Counting the levels of an ion with a frozen exponential core

In the continuum in three dimensions, H = −½∇² + V(r) in atomic units, with V(r) = −6/r − 2(1/r + 1)e^(−2r). For E = −0.2, −0.4 and −0.8, limit the number N(ℓ) of levels below E with angular momentum ℓ, and the total Σ(2ℓ + 1)N(ℓ).

Limits and their constants are rounded outwards to the digits shown (lower ones down, upper ones up), before being turned into whole counts; bounds on q may have an extra margin. The tables' limits and the percentages come from the printed numbers.

In t = ln r, N(ℓ) counts the levels of −d²/dt² − q below −λ², where λ = ℓ + ½ and q = r²(E − V)/0.5. At E = −0.2, q = 12r − 0.4r² + (4r + 4r²)e^(−2r), which peaks at r ≈ 15 and vanishes at 30.0. As q ≤ 90.01 ≤ 9.5², only ℓ ≤ 8 can count (Hardy). Each nodal interval needs its own share of ∫q₊^p dt, where q₊ = max(q, 0) (Bargmann for p = 1, otherwise Glaser–Martin–Grosse–Thirring):
∫q₊ dt ≈ 183.00, times 1/2, gives N ≤ 91.51/λ
∫q₊² dt ≈ 10848.4, times 3/16, gives N ≤ 2035/λ³
∫q₊⁴ dt ≈ 6.0012×10⁷, times 945/8192, gives N ≤ 6923000/λ⁷
∫√q₊ dt ≈ 30.664, times 2/π, gives N ≤ 19.53, as V is monotonic (Calogero–Cohn)
Solvable wells in t, with y ∝ r^b, give both limits. Morse's c + A(2y − y²) has ⌈(√A − √(λ² − c))/|b| − ½⌉ levels. A negative count means none. Interval arithmetic proves:
(a) Aimed at ℓ = 6, y = r/15 allows q ≥ −2 + 92(2y − y²), so N ≥ ⌈9.091 − √(λ² + 2)⌉.
(b) Aimed at ℓ = 0, y = r/14 allows q ≥ −0.04 + 85(2y − y²), so N ≥ ⌈8.719 − √(λ² + 0.04)⌉.
(c) Aimed at ℓ = 6, y = r/15 allows q ≤ 1.27 + 89(2y − y²), so N ≤ ⌈8.934 − √(λ² − 1.27)⌉ for λ² > 1.27.
(d) Aimed at ℓ = 0, y = r/19 allows q ≤ 0.11 + 140(2y − y²), so N ≤ ⌈11.333 − √(λ² − 0.11)⌉.
The table has the three integral limits that depend on λ, which are to be rounded down, and the lettered ones, which are to be rounded up. Then come the range that all the limits prove, Calogero and Cohn's included, and the true N from a validated node count.
ℓ | p=1 | p=2 | p=4 | (a) | (b) | (c) | (d) | proved | N
0 | 183.1 | 16300 | 887000000 | 7.59 | 8.18 | none | 10.96 | 9–11 | 9
1 | 61.1 | 603 | 406000 | 7.02 | 7.20 | 7.95 | 9.88 | 8 | 8
2 | 36.7 | 131 | 11400 | 6.21 | 6.21 | 6.71 | 8.86 | 7 | 7
3 | 26.2 | 47.5 | 1080 | 5.31 | 5.21 | 5.63 | 7.85 | 6 | 6
4 | 20.4 | 22.4 | 186 | 4.37 | 4.21 | 4.58 | 6.85 | 5 | 5
5 | 16.7 | 12.3 | 45.5 | 3.41 | 3.21 | 3.56 | 5.85 | 4 | 4
6 | 14.1 | 7.42 | 14.2 | 2.43 | 2.21 | 2.54 | 4.85 | 3 | 3
7 | 12.3 | 4.83 | 5.19 | 1.45 | 1.21 | 1.52 | 3.85 | 2 | 2
8 | 10.8 | 3.32 | 2.16 | 0.47 | 0.21 | 0.51 | 2.84 | 1 | 1
The total, 285, is bracketed by 9 + 24 + 35 + 42 + 45 + 44 + 39 + 30 + 17 = 285 and 11 + 24 + 35 + 42 + 45 + 44 + 39 + 30 + 17 = 287. For ℓ ≤ 8, Bargmann alone allows 1616, and all the integrals 792. Numerically, as λ rises from ½, N drops at λ ≈ 1.230, 2.168, 3.090, 4.027, 4.997, 5.989, 6.987, 7.987 and 8.987. These have Σλ ≈ 45.462 and Σλ³ ≈ 2022.9, which are 50% and 99% of their Lieb–Thirring limits, 91.51 and 2035.

At E = −0.4, q = 12r − 0.8r² + (4r + 4r²)e^(−2r), which peaks at r ≈ 7.5 and vanishes at 15.0. As q ≤ 45.01 ≤ 7.5², only ℓ ≤ 6 can count. The integrals are about 93.000, 2746.4, 3769500 and 21.940, so N ≤ 46.51/λ, 515.0/λ³, 434900/λ⁷ and 13.97.
(a) Aimed at ℓ = 0, y = r/7.5 allows q ≥ 45(2y − y²), so N ≥ ⌈6.208 − λ⌉.
(b) Aimed at ℓ = 4, y = r/7.5 allows q ≤ 2.01 + 43(2y − y²), so N ≤ ⌈6.058 − √(λ² − 2.01)⌉ for λ² > 2.01.
(c) Aimed at ℓ = 0, y = r/9.5 allows q ≤ 0.11 + 70(2y − y²), so N ≤ ⌈7.867 − √(λ² − 0.11)⌉.
ℓ | p=1 | p=2 | p=4 | (a) | (b) | (c) | proved | N
0 | 93.1 | 4120 | 55700000 | 5.70 | none | 7.50 | 6–8 | 6
1 | 31.1 | 153 | 25500 | 4.70 | 5.57 | 6.41 | 5–6 | 5
2 | 18.7 | 32.96 | 713 | 3.70 | 3.999 | 5.39 | 4 | 4
3 | 13.3 | 12.1 | 67.6 | 2.70 | 2.86 | 4.39 | 3 | 3
4 | 10.4 | 5.66 | 11.7 | 1.70 | 1.79 | 3.38 | 2 | 2
5 | 8.46 | 3.10 | 2.86 | 0.70 | 0.75 | 2.38 | 1 | 1
6 | 7.16 | 1.88 | 0.89 | −0.30 | −0.28 | 1.38 | 0 | 0
The total, 91, is bracketed by 6 + 15 + 20 + 21 + 18 + 11 = 91 and 8 + 18 + 20 + 21 + 18 + 11 = 96.

At E = −0.8, q = 12r − 1.6r² + (4r + 4r²)e^(−2r), which peaks at r ≈ 3.7 and vanishes at 7.50. As q ≤ 22.54 ≤ 5.5², only ℓ ≤ 4 can count. The integrals are about 48.000, 717.38, 246820 and 15.779, so N ≤ 24.00/λ, 134.6/λ³, 28480/λ⁷ and 10.05.
(a) Aimed at ℓ = 0, y = r/3.7 allows q ≥ 22(2y − y²), so N ≥ ⌈4.190 − λ⌉.
(b) Aimed at ℓ = 3, y = r/3.7 allows q ≤ 1.67 + 21(2y − y²), so N ≤ ⌈4.083 − √(λ² − 1.67)⌉ for λ² > 1.67.
(c) Aimed at ℓ = 0, y = r/4.7 allows q ≤ 0.08 + 35(2y − y²), so N ≤ ⌈5.417 − √(λ² − 0.08)⌉.
ℓ | p=1 | p=2 | p=4 | (a) | (b) | (c) | proved | N
0 | 48.0 | 1080 | 3650000 | 3.69 | none | 5.01 | 4–6 | 5
1 | 16.0 | 39.9 | 1670 | 2.69 | 3.33 | 3.95 | 3–4 | 3
2 | 9.60 | 8.62 | 46.7 | 1.69 | 1.95 | 2.94 | 2 | 2
3 | 6.86 | 3.14 | 4.43 | 0.69 | 0.84 | 1.93 | 1 | 1
4 | 5.34 | 1.48 | 0.77 | −0.31 | −0.22 | 0.93 | 0 | 0
The total, 31, is bracketed by 4 + 9 + 10 + 7 = 30 and 6 + 12 + 10 + 7 = 35.

Where the rounded working above lands on a short decimal, the bound is taken one unit further out, to allow for the digits not shown.